A sum of squares for a Kitaev–Γ model on an infinite chain of period two

Each site has a spin ½ with Pauli matrices X, Y, Z, and a string is a product of these. H is the sum of h over all shifts of the site numbers by multiples of 2. Enclose the ground-state energy per cell, e₀, for
  (a) h = X₁X₂ + Z₂Z₃ − Y₁Z₂ − Z₁Y₂ + 2X₂Y₃ + 2Y₂X₃
  (b) h = X₁X₂ + Z₂Z₃ + 2Y₁Z₂ + 2Z₁Y₂ + 2X₂Y₃ + 2Y₂X₃

Bounds are rounded outwards (lower ones down, upper ones up). Unless stated otherwise, percentages come from the rounded numbers as printed.

(a) Giving each term its own lowest eigenvalue, e₀ ≥ −8. The aim is to write the energy as a constant plus squares A†A, whose means cannot be negative. H is unchanged by shifts. Average the ground state over them, and write ≃ between operators that then have equal means. In A†A, two strings with real coefficients leave a cross term only if they commute, and a relative factor i reverses that. Take
  A₁ = 8 − 6Z₂Z₃ + 4X₃X₄ − 3Y₃Z₄ − 6Z₃Y₄ + 3iZ₃X₄Z₅ + 2Y₁Z₃
    A₁†A₁ = 174 − 96Z₂Z₃ + 100X₃X₄ − 96Y₃Z₄ − 120Z₃Y₄ + 32Y₁Z₃ + 72Z₂Y₄ − 24Y₁Z₂ + 24Y₃Z₅ − 36Z₄Z₅ − 24Y₁Y₄ ≃ 174 − 132Z₂Z₃ + 100X₁X₂ − 120Y₁Z₂ − 120Z₁Y₂ + 56Y₁Z₃ + 72Z₂Y₄ − 24Y₁Y₄
  A₂ = 8 + 6X₂Y₃ + 2X₃X₄ − X₁Y₃ + 2Z₃X₅ − 2X₃Y₅
    A₂² = 113 + 96X₂Y₃ + 32X₃X₄ − 16X₁Y₃ + 32Z₃X₅ − 32X₃Y₅ − 12X₁X₂ − 8X₄Y₅ + 8Y₃Z₅ ≃ 113 + 88X₂Y₃ + 20X₁X₂ − 48X₁Y₃ + 32Z₁X₃ + 8Y₁Z₃
  A₃ = 9Z₂ + 6Z₃ − 3Y₁ − 2Y₄ + iZ₁X₂ + 3iX₁Y₂ − 10iX₂X₃ + 4iY₂Y₃
    A₃†A₃ = 256 + 188Z₂Z₃ − 60Y₁Z₂ − 36Z₂Y₄ − 36Z₁Y₂ + 60X₁X₂ + 228Y₂X₃ + 192X₂Y₃ − 36Y₁Z₃ − 24Z₃Y₄ + 12Y₁Y₄ − 20Z₁X₃ + 24X₁Y₃ ≃ 256 + 188Z₂Z₃ − 60Y₁Z₂ − 36Z₂Y₄ − 60Z₁Y₂ + 60X₁X₂ + 228Y₂X₃ + 192X₂Y₃ − 36Y₁Z₃ + 12Y₁Y₄ − 20Z₁X₃ + 24X₁Y₃
Let W = A₁†A₁ + A₂² + 2A₃†A₃, and compare it with the energy term by term:
operator | coefficient in W | in 240h
X₁X₂ | 100 + 20 + 2·60 = 240 | 240
Z₂Z₃ | −132 + 2·188 = 244 | 240
Y₁Z₂ | −120 + 2·(−60) = −240 | −240
Z₁Y₂ | −120 + 2·(−60) = −240 | −240
X₂Y₃ | 88 + 2·192 = 472 | 480
Y₂X₃ | 2·228 = 456 | 480
Y₁Z₃ | 56 + 8 + 2·(−36) = −8 | 0
Z₂Y₄ | 72 + 2·(−36) = 0 | 0
Y₁Y₄ | −24 + 2·12 = 0 | 0
X₁Y₃ | −48 + 2·24 = 0 | 0
Z₁X₃ | 32 + 2·(−20) = −8 | 0
1 | 174 + 113 + 2·256 = 799 | 0
So 240h ≃ W − 799 − 4Z₂Z₃ + 8X₂Y₃ + 24Y₂X₃ + 8Y₁Z₃ + 8Z₁X₃. As ⟨W⟩ ≥ 0 and no string's mean exceeds 1 in size, e₀ ≥ (−799 − 4 − 8 − 24 − 8 − 8)/240 = −851/240 ≥ −3.5459.

For an upper bound, start from the uniform mixture with Y₂X₃ = X₂Y₃ = −1, repeated every two sites. With c = cos θ and s = sin θ, U = exp(iθG/2) has U†PU = cP + i·sPG if P anticommutes with G. Apply U, with all its repeats, for
  G = X₂Z₃X₄, c₁ = 12/13, s₁ = 5/13
Only products of the fixed strings have nonzero means in the starting state, so ⟨X₁X₂⟩ = −s₁ = −5/13, ⟨Z₂Z₃⟩ = c₁² = 144/169, ⟨Y₁Z₂⟩ = ⟨Z₁Y₂⟩ = 0, ⟨X₂Y₃⟩ = ⟨Y₂X₃⟩ = −c₁ = −12/13. This gives ⟨h⟩ = −5/13 + 144/169 + 2·(−12/13) + 2·(−12/13) = −545/169 ≤ −3.2248.

Hence −3.5459 ≤ e₀ ≤ −3.2248, a gap of 10% of the trial energy's depth below the spectrum's mean (at 0). A ring of 12 sites gives −3.347 (uncertified). Of the unrounded lower bound's slack in that ring, in shares rounded to add up, the squares in turn hold 36%, 12%, 10%, and the leftover terms 42%.

(b) Term by term, e₀ ≥ −10. Average as before. Take
  A₁ = 8 + 3Y₂X₃ + 6X₃X₄ + 6Y₃Z₄ + 6Z₃Y₄ + 3X₄Y₅ + 2iZ₂Y₃X₄ − 2Y₃Z₅
    A₁†A₁ = 198 + 48Y₂X₃ + 168X₃X₄ + 168Y₃Z₄ + 168Z₃Y₄ + 48X₄Y₅ − 32Y₃Z₅ + 36Y₂X₄ + 18Y₂X₃X₄Y₅ + 36X₃Y₅ − 24Z₂Z₃ − 24Z₂Y₄ − 24Z₄Z₅ ≃ 198 + 48Y₂X₃ + 168X₁X₂ + 168Y₁Z₂ + 168Z₁Y₂ + 48X₂Y₃ − 32Y₁Z₃ + 36Y₂X₄ + 18Y₂X₃X₄Y₅ + 36X₁Y₃ − 48Z₂Z₃ − 24Z₂Y₄
  A₂ = Y₁Z₂ − Z₃Y₄
    A₂² = 2 − 2Y₁Z₂Z₃Y₄
  A₃ = 4 + 4Z₂Z₃ + 2X₂Y₃ + 6Y₂X₃ − X₃X₄ + 2iY₁X₂X₃ − iX₁Y₂Z₃ − 2iY₂Y₃Y₄
    A₃†A₃ = 82 + 56Z₂Z₃ + 64X₂Y₃ + 64Y₂X₃ − 8X₃X₄ − 8X₁X₂ + 8Y₁Z₃ + 8Z₂Y₄ − 12Y₂X₄ + 24Y₁Z₂ − 12X₁Y₃ + 24Z₃Y₄ + 2X₁Y₂Y₃X₄ + 8Y₁Z₂Z₃Y₄ ≃ 82 + 56Z₂Z₃ + 64X₂Y₃ + 64Y₂X₃ − 16X₁X₂ + 8Y₁Z₃ + 8Z₂Y₄ − 12Y₂X₄ + 24Y₁Z₂ − 12X₁Y₃ + 24Z₁Y₂ + 2X₁Y₂Y₃X₄ + 8Y₁Z₂Z₃Y₄
Let W = A₁†A₁ + 12A₂² + 3A₃†A₃:
operator | in W | in 120h
X₁X₂ | 168 + 3·(−16) = 120 | 120
Z₂Z₃ | −48 + 3·56 = 120 | 120
Y₁Z₂ | 168 + 3·24 = 240 | 240
Z₁Y₂ | 168 + 3·24 = 240 | 240
X₂Y₃ | 48 + 3·64 = 240 | 240
Y₂X₃ | 48 + 3·64 = 240 | 240
Y₁Z₃ | −32 + 3·8 = −8 | 0
Y₂X₄ | 36 + 3·(−12) = 0 | 0
Y₂X₃X₄Y₅ | 18 | 0
X₁Y₃ | 36 + 3·(−12) = 0 | 0
Z₂Y₄ | −24 + 3·8 = 0 | 0
Y₁Z₂Z₃Y₄ | 12·(−2) + 3·8 = 0 | 0
X₁Y₂Y₃X₄ | 3·2 = 6 | 0
1 | 198 + 12·2 + 3·82 = 468 | 0
So 120h ≃ W − 468 + 8Y₁Z₃ − 18Y₂X₃X₄Y₅ − 6X₁Y₂Y₃X₄. Thus e₀ ≥ (−468 − 8 − 18 − 6)/120 = −25/6 ≥ −4.1667.

For an upper bound, start from the uniform mixture with Y₂X₃ = X₂Y₃ = −1, repeated every two sites. Apply U, with all its repeats, in turn for
  G = Y₁Y₂Y₃, c₁ = 12/13, s₁ = 5/13
  G = Y₂Y₃Y₄, c₂ = 24/25, s₂ = 7/25
Then ⟨X₁X₂⟩ = 0, ⟨Z₂Z₃⟩ = c₁c₂ = 288/325, ⟨Y₁Z₂⟩ = −s₁c₂² = −576/1625, ⟨Z₁Y₂⟩ = −c₁²s₂ = −1008/4225, ⟨X₂Y₃⟩ = −c₁c₂² = −6912/8125, ⟨Y₂X₃⟩ = −c₁²c₂ = −3456/4225. This gives ⟨h⟩ = 288/325 + 2·(−576/1625) + 2·(−1008/4225) + 2·(−6912/8125) + 2·(−3456/4225) ≤ −3.6373.

Hence −4.1667 ≤ e₀ ≤ −3.6373, a gap of 15% of the trial energy's depth below the spectrum's mean (at 0). A ring of 12 sites gives −3.794. The squares hold 16%, 22%, 17%, and the leftover terms 45%.